Three different atoms in a one-dimensional trap

Atoms A, B and C of masses 1, 1 and 4 move on a continuous line, each in a harmonic trap with ħ = ω = 1. Pairs repel by gδ(x − x′), with g(AB) = 3, g(AC) = 0.5 and g(BC) = 2. E is the second level of even parity of the internal motion, without the centre of mass's ½.

Bounds are rounded outwards (lower ones down, upper ones up). Gaps come from the printed numbers.

In mass-scaled coordinates this is a plane oscillator, where a pair of reduced mass μ makes a δ line of strength γ = g√μ: 3√(1/2) = 2.1213 for AB, 0.5√(4/5) = 0.44721 for AC and 2√(4/5) = 1.7889 for BC. Each ordering fills a wedge of angle φ, with cos²φ = (1/2) × (4/5)/1² = 2/5 (50.768°) for BAC, cos²φ = (1/2) × (4/5)/1² = 2/5 (50.768°) for ABC and cos²φ = (4/5) × (4/5)/4² = 1/25 (78.463°) for ACB. Free levels are 1, 3, 3, 3, 5, 5, 5, 5, …, and hard cores on all three pairs give 1 + 180°/50.768° in BAC, so 3 ≤ E ≤ 4.546.

In the free states with (2, 0), (1, 1) and (0, 2) quanta along and across AB, √π V = 2.1213 × [[1, 0, 0], [0, 0, 0], [0, 0, 1/2]] + 0.44721 × [[17/50, 0.0693, 9/25], [0.0693, 18/25, 0.2771], [9/25, 0.2771, 11/25]] + 1.7889 × [[17/50, −0.0693, 9/25], [−0.0693, 18/25, −0.2771], [9/25, −0.2771, 11/25]] ≈ [[2.882, −0.093, 0.805], [−0.093, 1.610, −0.372], [0.805, −0.372, 2.045]], with eigenvalues 1.295, 1.829 and 3.413, so first order estimates 3 + 1.295/√π = 3.731.

Weinstein weakens each line by letting it act on only n Hermite modes. With G their free resolvent, each negative eigenvalue of 1/γ + G(ε) is a level lifted above ε. Take ε = 3.08 and the mode exp(−x²/2), which leaves 2.58 for the motion across. On one line G = Γ(−1.04)/2Γ(−0.54) = −3.4546. Between lines √π G = Σⱼ C(2j, j) 4⁻ʲ cos²ʲφ/(2j + 1 − ε):
AB and AC: −1/2.08 − (1/5)/0.08 + (3/50)/1.92 + (1/50)/3.92 + (7/1000)/5.92 + …, so the whole series gives G = −1.6603
AB and BC: −1/2.08 − (1/5)/0.08 + (3/50)/1.92 + (1/50)/3.92 + (7/1000)/5.92 + …, so G = −1.6603
AC and BC: −1/2.08 − (1/50)/0.08 + (3/5000)/1.92 + 2.00×10⁻⁵/3.92 + 7.00×10⁻⁷/5.92 + …, so G = −0.4121.
On AB, AC and BC, 1/γ + G = [[0.4714 − 3.4546, −1.6603, −1.6603], [−1.6603, 2.2361 − 3.4546, −0.4121], [−1.6603, −0.4121, 0.5590 − 3.4546]], with eigenvalues −5.18, −1.82 and −0.101. Of four free levels under 3.08, one can stay, so E ≥ 3.08. At 3.13, [[−1.616, −1.111, −1.111], [−1.111, 0.148, −0.351], [−1.111, −0.351, −1.529]] lifts two of four, too few.

Rayleigh–Ritz with polynomials in each wedge's polar coordinates gives upper bounds. Gaps are relative to the shift from 3, about 0.533.
n | trial functions | lower | upper | gap | time
1 | 7 | 3.08 | 4.46 | 259% | 0.12 s
2 | 19 | 3.532 | 3.565 | 6.2% | 0.14 s
4 | 61 | 3.53279 | 3.53296 | 0.032% | 0.15 s
8 | 127 | 3.532885 | 3.532924 | 0.0073% | 0.24 s
16 | 271 | 3.532911 | 3.532924 | 0.0024% | 0.51 s
32 | 433 | 3.5329192 | 3.5329235 | 0.00081% | 1.1 s
So 3.5329192 ≤ E ≤ 3.5329235. Eight modes give 3.021 without AB (whose trial ⟨V⟩ is 0.222), 3.467 without AC (whose trial ⟨V⟩ is 0.037) and 3.166 without BC (whose trial ⟨V⟩ is 0.028).

The same methods enclose the other low levels of this symmetry.
level | free | bounds (lower at n = 8) | all cores hard
lowest | 1 | [2.20995, 2.21091] | 1 + 180°/78.463° ≈ 3.294 in ACB
third | 3 | [3.65273, 3.65284] | 1 + 180°/50.768° ≈ 4.546 in ABC
fourth | 3 | [4.0944, 4.0968] | 3 + 180°/78.463° ≈ 5.294 in ACB
fifth | 5 | [5.078023, 5.078024] | 1 + 360°/78.463° ≈ 5.588 in ACB
sixth | 5 | [5.48047, 5.48060] | 3 + 180°/50.768° ≈ 6.546 in BAC

Scaling all couplings:
g(AB), g(AC), g(BC) | lower at n = 16 | upper
0.3, 0.05, 0.2 | 3.0730766 | 3.0730770
1.5, 0.25, 1 | 3.340174 | 3.340188
6, 1, 4 | 3.738828 | 3.738847
30, 5, 20 | 4.2403820 | 4.2403889